Testing second-order perturbation theory for a quadratic-plus-quartic potential on the half-line

(a) A particle on the half-line x > 0, with ψ(0) = 0, has H = −d²/dx² + V with V = x⁴/2 + 9x²/10 (ħ²/2m = 1). E₀ is its lowest energy. Let C be the energy through second order in P = x⁴/2 − x²/10. First order is too high and the second-order term is negative, which suggests E₀ ≥ C. Prove or refute this.
(b) As in (a), with V = x⁴/2 + 39x²/10.

Bounds are rounded outwards (lower ones down, upper ones up), energy variances are rounded up, and in the proof C is rounded towards E₀. Gaps and percentages come from the rounded numbers as printed.

(a) Writing ψ = xf(x) makes f a radial function in 3 dimensions, with ∇²f = f″ + 2f′/x and weight x².

Without P the state is φ = e^(−x²/2), at energy 3. Averaging over the normalized φ², ⟨xⁿ⁺²⟩/⟨xⁿ⟩ = (n + 3)/2, so ⟨x²⟩ = 3/2, ⟨x⁴⟩ = 15/4, ⟨x⁶⟩ = 105/8 and ⟨x⁸⟩ = 945/16. Then the first order is ⟨x⁴/2 − x²/10⟩ = 15/8 − 3/20 = 69/40. The correction gφ solves −∇²g + 2xg′ = −x⁴/2 + x²/10 + 69/40, and matching powers gives g = −x⁴/16 − 23x²/80. The second order is
  ⟨g(P − 69/40)⟩ = ⟨−x⁸/32 − 11x⁶/80 + 437x⁴/3200 + 1587x²/3200⟩ = −945/512 − 231/128 + 1311/2560 + 4761/6400 = −3831/1600
so C = 3 + 69/40 − 3831/1600 = 3729/1600 < 2.3307.

For real W(x), integrating ‖f′ + Wf‖² by parts gives H = A†A + U, with A = d/dx + W and U = V + div W − W², where div W = W′ + 2W/x (it is enough to treat f that vanish near x = 0). As A†A ≥ 0, E₀ ≥ inf U, and a number lies under U if the difference can be written with no negative term. With W = ax, U = x⁴/2 + (9/10 − a²)x² + 3a, and inf U is largest near a = 1.40. For W = 3x/2,
  div W = 9/2 and W² = 9x²/4
  U = x⁴/2 − 27x²/20 + 9/2
  U − 179/50 = x⁴/2 − 27x²/20 + 23/25 = (1/2)(x² − 27/20)² + 7/800 ≥ 0
so E₀ ≥ 179/50 = 3.58. That exceeds C, so the claim is true here.

Upper bound. The mean energy of any trial state is at least E₀. The state f = e^(−ax²/2) has ⟨xⁿ⁺²⟩/⟨xⁿ⟩ = (n + 3)/(2a), and kinetic energy 3a/2. So ⟨H⟩ = 3a/2 + 15/(8a²) + 27/(20a), which has a minimum near a = 1.58, and a = 3/2 gives E₀ ≤ 9/4 + 5/6 + 9/10 = 239/60 < 3.9834.

A more flexible state does better. Take f = (1 + x²/3)φ with φ = e^(−x²), so that f′/φ = −2x³/3 − 4x/3. Averaging over the normalized φ², ⟨xⁿ⁺²⟩/⟨xⁿ⟩ = (n + 3)/4, so ⟨x²⟩ = 3/4, ⟨x⁴⟩ = 15/16, ⟨x⁶⟩ = 105/64 and ⟨x⁸⟩ = 945/256. Then
  norm = ⟨x⁴/9 + 2x²/3 + 1⟩ = 5/48 + 1/2 + 1 = 77/48
  kinetic = ⟨4x⁶/9 + 16x⁴/9 + 16x²/9⟩ = 35/48 + 5/3 + 4/3 = 179/48
  potential = ⟨x⁸/18 + 13x⁶/30 + 11x⁴/10 + 9x²/10⟩ = 105/512 + 91/128 + 33/32 + 27/40 = 6713/2560
and E₀ ≤ (179/48 + 6713/2560)/(77/48) = 48779/12320 < 3.9594.

So 3.5800 ≤ E₀ ≤ 3.9594, a gap of 9.6% of the zero-point energy. Numerically (uncertified) E₀ ≈ 3.95623. On the same scale the lower bound misses it by 9.5%, and the upper bounds 3.9834 and 3.9594 by 0.69% and 0.080%. C ≈ 2.33063 lies below the numerical E₀ by 41% of that scale.

(b) Without P the state is φ = e^(−x²), at energy 6. Averaging over the normalized φ², ⟨xⁿ⁺²⟩/⟨xⁿ⟩ = (n + 3)/4, so ⟨x²⟩ = 3/4, ⟨x⁴⟩ = 15/16, ⟨x⁶⟩ = 105/64 and ⟨x⁸⟩ = 945/256. Then the first order is ⟨x⁴/2 − x²/10⟩ = 15/32 − 3/40 = 63/160. The correction gφ solves −∇²g + 4xg′ = −x⁴/2 + x²/10 + 63/160, and matching powers gives g = −x⁴/32 − 21x²/320. The second order is
  ⟨g(P − 63/160)⟩ = ⟨−x⁸/64 − 19x⁶/640 + 483x⁴/25600 + 1323x²/51200⟩ = −945/16384 − 399/8192 + 1449/81920 + 3969/204800 = −3549/51200
so C = 6 + 63/160 − 3549/51200 < 6.3245.

Let E₁ be the next level. The harmonic potential V₀ = 25x²/4 has levels eₙ = (5/2)(4n + 3). Since
  V − V₀ + 14/5 = x⁴/2 − 47x²/20 + 14/5 = (1/2)(x² − 47/20)² + 31/800 ≥ 0
min–max gives E₁ ≥ 35/2 − 14/5 = 147/10. If E₁ ≥ ρ, then (H − E₀)(H − ρ) ≥ 0, so a state of mean energy η < ρ and variance σ² gives Temple's bounds η − σ²/(ρ − η) ≤ E₀ ≤ η.

For f = φ = e^(−9x²/8), (H − 27/4)f = (x⁴/2 − 93x²/80)φ. Averaging over the normalized φ², ⟨xⁿ⁺²⟩/⟨xⁿ⟩ = 2(n + 3)/9, so ⟨x²⟩ = 2/3, ⟨x⁴⟩ = 20/27, ⟨x⁶⟩ = 280/243 and ⟨x⁸⟩ = 560/243. Then
  (f, (H − 27/4)f) = ⟨x⁴/2 − 93x²/80⟩ = 10/27 − 31/40 = −437/1080
  ‖(H − 27/4)f‖² = ⟨x⁸/4 − 93x⁶/80 + 8649x⁴/6400⟩ = 140/243 − 217/162 + 961/960 = 18481/77760
so η = 27/4 − 437/1080 = 6853/1080 and σ² = 18481/77760 − (437/1080)² < 0.074. Thus E₀ ≥ 6853/1080 − 0.074/(147/10 − 6853/1080) > 6.3365. That exceeds C, so the claim is true here.

So 6.3365 ≤ E₀ ≤ 6.3454, a gap of 0.14% of the zero-point energy. Numerically (uncertified) E₀ ≈ 6.34153. On the same scale the lower bound misses it by 0.079%, and the upper by 0.061%. C ≈ 6.32443 lies below the numerical E₀ by 0.27% of that scale.